The saturation field of a Heisenberg magnet on an open chain of four sites

Site i has spin sᵢ and spin vector Sᵢ (ħ = 1). When −BΣᵢ Sᵢᶻ is added, the fully polarized state is a ground state exactly when B ≥ B*. Enclose B* for
  (a) H = 3S₁·S₂ + 2S₂·S₃ + 3S₃·S₄, with all spins 1/2
  (b) H = S₁·S₂ + S₂·S₃ + S₃·S₄, with all spins 1
  (c) H = S₁·S₂ + 2S₂·S₃ + S₃·S₄, with all spins 1/2
  (d) H = S₁·S₂ + S₂·S₃ + S₃·S₄, with spin 1/2 on sites 1 and 4; 1 on sites 2 and 3

Bounds are rounded outwards (lower ones down, upper ones up). Percentages come from the rounded numbers as printed.

(a) Put nᵢ = sᵢ − Sᵢᶻ ≥ 0 and let J be the couplings. Counted from the polarized state, the energy is Σ Jnᵢnⱼ + Σ (B − Σⱼ Jsⱼ)nᵢ plus the transverse exchange. With |A|² = A†A, that exchange is the cross part of W/2, where
  W = (3/2)|2S₁⁺ + S₂⁺|² + (3/2)|S₃⁺ + 2S₄⁺|² + (1/10)|5S₂⁺ + 4S₃⁺|² + (9/10)|S₃⁺|².
The rest of W is Σ κᵢSᵢ⁻Sᵢ⁺, and Sᵢ⁻Sᵢ⁺ = nᵢ(2sᵢ + 1 − nᵢ) ≤ 2sᵢnᵢ. Both W and Σ Jnᵢnⱼ are nonnegative and can be dropped. So no number of flips lowers the energy once B ≥ Σⱼ Jsⱼ + κᵢsᵢ at every site:
site | Σⱼ Jsⱼ | κᵢ | field
1 | 3/2 | 6 | 9/2
2 | 5/2 | 3/2 + 5/2 = 4 | 9/2
3 | 5/2 | 3/2 + 8/5 + 9/10 = 4 | 9/2
4 | 3/2 | 6 | 9/2
So B* ≤ 9/2.

One magnon, made by Σ uᵢSᵢ⁻, lowers the energy if B < Σ Jsᵢsⱼ(uᵢ − uⱼ)²/Σ sᵢuᵢ². With u = (−1, 2, −2, 1),
  B* ≥ [(3/2)·3² + (1/2)·4²]/[1² + 2²] = 43/10 = 4.3.

Hence 4.3 ≤ B* ≤ 4.5, a gap of 4.7% of the lower bound. Numerically (uncertified) B* ≈ 4.3028, so the upper bound has 99% of the slack.

(b) Now
  W = (1/10)|5S₁⁺ + 2S₂⁺|² + (1/10)|2S₃⁺ + 5S₄⁺|² + (1/110)|11S₂⁺ + 10S₃⁺|² + (21/110)|S₃⁺|².
It is enough that B reach these fields:
site | Σⱼ Jsⱼ | κᵢ | field
1 | 1 | 5/2 | 7/2
2 | 2 | 2/5 + 11/10 = 3/2 | 7/2
3 | 2 | 2/5 + 10/11 + 21/110 = 3/2 | 7/2
4 | 1 | 5/2 | 7/2
So B* ≤ 7/2.

With u = (−2, 5, −5, 2),
  B* ≥ [2·7² + 10²]/[2·2² + 2·5²] = 99/29 ≥ 3.4137.

Hence 3.4137 ≤ B* ≤ 3.5, a gap of 2.5% of the lower bound. Numerically B* ≈ 3.4142, so the upper bound has over 99% of the slack.

(c) Now
  W = (1/18)|9S₁⁺ + 2S₂⁺|² + (1/18)|2S₃⁺ + 9S₄⁺|² + (1/738)|41S₂⁺ + 36S₃⁺|² + (385/738)|S₃⁺|².
It is enough that B reach these fields:
site | Σⱼ Jsⱼ | κᵢ | field
1 | 1/2 | 9/2 | 11/4
2 | 3/2 | 2/9 + 41/18 = 5/2 | 11/4
3 | 3/2 | 2/9 + 72/41 + 385/738 = 5/2 | 11/4
4 | 1/2 | 9/2 | 11/4
So B* ≤ 11/4.

With u = (−1, 4, −4, 1),
  B* ≥ [(1/2)·5² + (1/2)·8²]/[1² + 4²] = 89/34 ≥ 2.6176.

Hence 2.6176 ≤ B* ≤ 2.75, a gap of 5.1% of the lower bound. Numerically B* ≈ 2.6180, so the upper bound has over 99% of the slack.

(d) Now
  W = (1/4)|4S₁⁺ + S₂⁺|² + (1/4)|S₃⁺ + 4S₄⁺|² + (1/20)|5S₂⁺ + 4S₃⁺|² + (9/20)|S₃⁺|².
It is enough that B reach these fields:
site | Σⱼ Jsⱼ | κᵢ | field
1 | 1 | 4 | 3
2 | 3/2 | 1/4 + 5/4 = 3/2 | 3
3 | 3/2 | 1/4 + 4/5 + 9/20 = 3/2 | 3
4 | 1 | 4 | 3
So B* ≤ 3.

With u = (−1, 2, −2, 1),
  B* ≥ [3² + 4²]/[1² + 2·2²] = 25/9 ≥ 2.7777.

Hence 2.7777 ≤ B* ≤ 3, a gap of 8.0% of the lower bound. Numerically B* ≈ 2.7808, so the upper bound has 99% of the slack.